The magnetization curve of the spin-(½, 1, 1) Heisenberg distorted diamond chain

Each cell n ∈ ℤ has spins aₙ, bₙ and cₙ of lengths ½, 1 and 1 (ħ = 1), and

H = H₀ − h Sᶻ_total, with H₀ = Σₙ [aₙ·bₙ + cₙ·aₙ₊₁ − 1.5 bₙ·cₙ + 0.25 (aₙ·cₙ + bₙ·aₙ₊₁)].

Bound M, the ground state's Sᶻ per cell, for h ≥ 0.

Bounds on energies, M and h are rounded outwards (lower ones down, upper ones up). Widths come from the printed bounds.

Let e(h) be the ground-state energy per cell. At h = 2.25, the translates of

K = 0.8 a₁·b₁ + 0.2 a₂·b₂ + c₁·a₂ − 1.5 b₁·c₁ + 0.25 a₁·c₁ + 0.25 b₁·a₂ − 1.2 aᶻ₁ − 1.05 aᶻ₂ − 2.1 bᶻ₁ − 0.15 bᶻ₂ − 2.25 cᶻ₁

add up to H. The lowest sectors of K begin at −5.997 for total Sᶻ = 0 (26 states), −6.279 for 1 (22), −6.500 for 2 (13) and −6.527 for 3 (5). So e(2.25) ≥ −6.527.

Below, L ≤ e comes in the same way from clusters of up to eight spins, with optimized weights. These are separate certificates, which are not printed, and L(2.25) = −6.4863 improves on the bound from K. A matrix-product state with ⟨H₀⟩ ≤ ε and magnetization m (both rounded safely) gives e ≤ U = ε − hm, rounded up. Reversing all spins shows that M ≥ 0 for h > 0. A ground state at h is a trial state at h′, so (h′ − h)M ≤ U(h) − L(h′), and the best h′ on each side gives the last column. A cluster certificate proves M = 2.5 for h > 3.126.

h | ε | m | U | L | proved M
0 | −3.1096 | 1.5 | −3.1096 | −3.1161 | within ±1.51
0.25 | −3.1096 | 1.5 | −3.4846 | −3.4866 | 1.474 to 1.501
0.5 | −3.1096 | 1.5 | −3.8596 | −3.861 | 1.4920 to 1.5009
0.75 | −3.1096 | 1.5 | −4.2346 | −4.2358 | 1.4960 to 1.5011
1 | −3.1096 | 1.5 | −4.6096 | −4.6108 | 1.4973 to 1.5013
1.25 | −3.1096 | 1.5 | −4.9846 | −4.9859 | 1.4981 to 1.5017
1.5 | −3.1096 | 1.5 | −5.3596 | −5.3609 | 1.4986 to 1.5023
1.75 | −3.1096 | 1.5 | −5.7346 | −5.7358 | 1.4988 to 1.5034
2 | −3.1096 | 1.5 | −6.1096 | −6.1109 | 1.4990 to 1.5068
2.25 | −3.1096 | 1.5 | −6.4846 | −6.4863 | 1.499 to 1.514
2.5 | −3.1096 | 1.5 | −6.8596 | −6.863 | 1.49 to 1.75
2.75 | −2.1596 | 1.8611 | −7.2776 | −7.296 | 1.65 to 2.07
3 | −1.3144 | 2.1547 | −7.7785 | −7.794 | 1.93 to 2.39
3.25 | −0.25 | 2.5 | −8.375 | −8.375 | 2.5

The trial energy −3.1096 − 1.5h exceeds L(0.25) by at most 0.002 and L(2.25) by at most 0.0017, so 1.5 − 0.002/(h − 0.25) ≤ M ≤ 1.5 + 0.0017/(2.25 − h) in between. For 0.625 ≤ h ≤ 1.875, this keeps M within 1.4946 to 1.5046, where 3/2 is 3/5 of saturation. The trial state at h = 0 has, averaged over n, ⟨aᶻₙ⟩ = −0.379, ⟨bᶻₙ⟩ = 0.940, ⟨cᶻₙ⟩ = 0.940, ⟨aₙ·bₙ⟩ = −0.690, ⟨cₙ·aₙ₊₁⟩ = −0.690, ⟨bₙ·cₙ⟩ = 0.979, ⟨aₙ·cₙ⟩ = −0.523 and ⟨bₙ·aₙ₊₁⟩ = −0.523.

At h = 1.25, the rows 0.5 and 2.25 give (−3.861 + 4.9846)/0.75 ≤ M ≤ (−4.9846 + 6.4863)/1. That interval depends on the cluster (a run of sites in the order a₁, b₁, c₁, a₂, …) as follows. The row a₁…b₂ beats the −6.527 of K on the same cluster, because K has simple weights in place of the optimal ones.

best of up to three clusters of each length, by the sum of both L | L(0.5) | L(2.25) | M(1.25) | width, as a part of saturation | time
a₁…a₂ | −4.112 | −6.525 | 1.16 to 1.55 | 16% | 0.04 s
a₁…b₂ | −3.939 | −6.501 | 1.39 to 1.52 | 5.2% | 0.07 s
a₁…c₂ | −3.872 | −6.497 | 1.483 to 1.513 | 1.2% | 0.1 s
a₁…a₃ | −3.8634 | −6.4866 | 1.4949 to 1.5020 | 0.28% | 0.3 s
first table (up to 8 spins) | −3.861 | −6.4863 | 1.4981 to 1.5017 | 0.14% | 1 s

The rounded table can't prove an exactly flat plateau, but it limits how wide one can be. A state of magnetization M has ⟨H₀⟩ ≥ L + hM for every row of the first table. To be a ground state it must lie at or below every trial energy, which is possible only between the fields listed here for chosen values of M.

M | ⟨H₀⟩ ≥ | lowest h | highest h
1/2 | −3.1161 | 0 | (−3.1096 + 3.1161)/(1.5 − 0.5) ≤ 0.01
3/2 | −3.1108 | 0 | (−2.1596 + 3.1108)/(1.8611 − 1.5) ≤ 2.64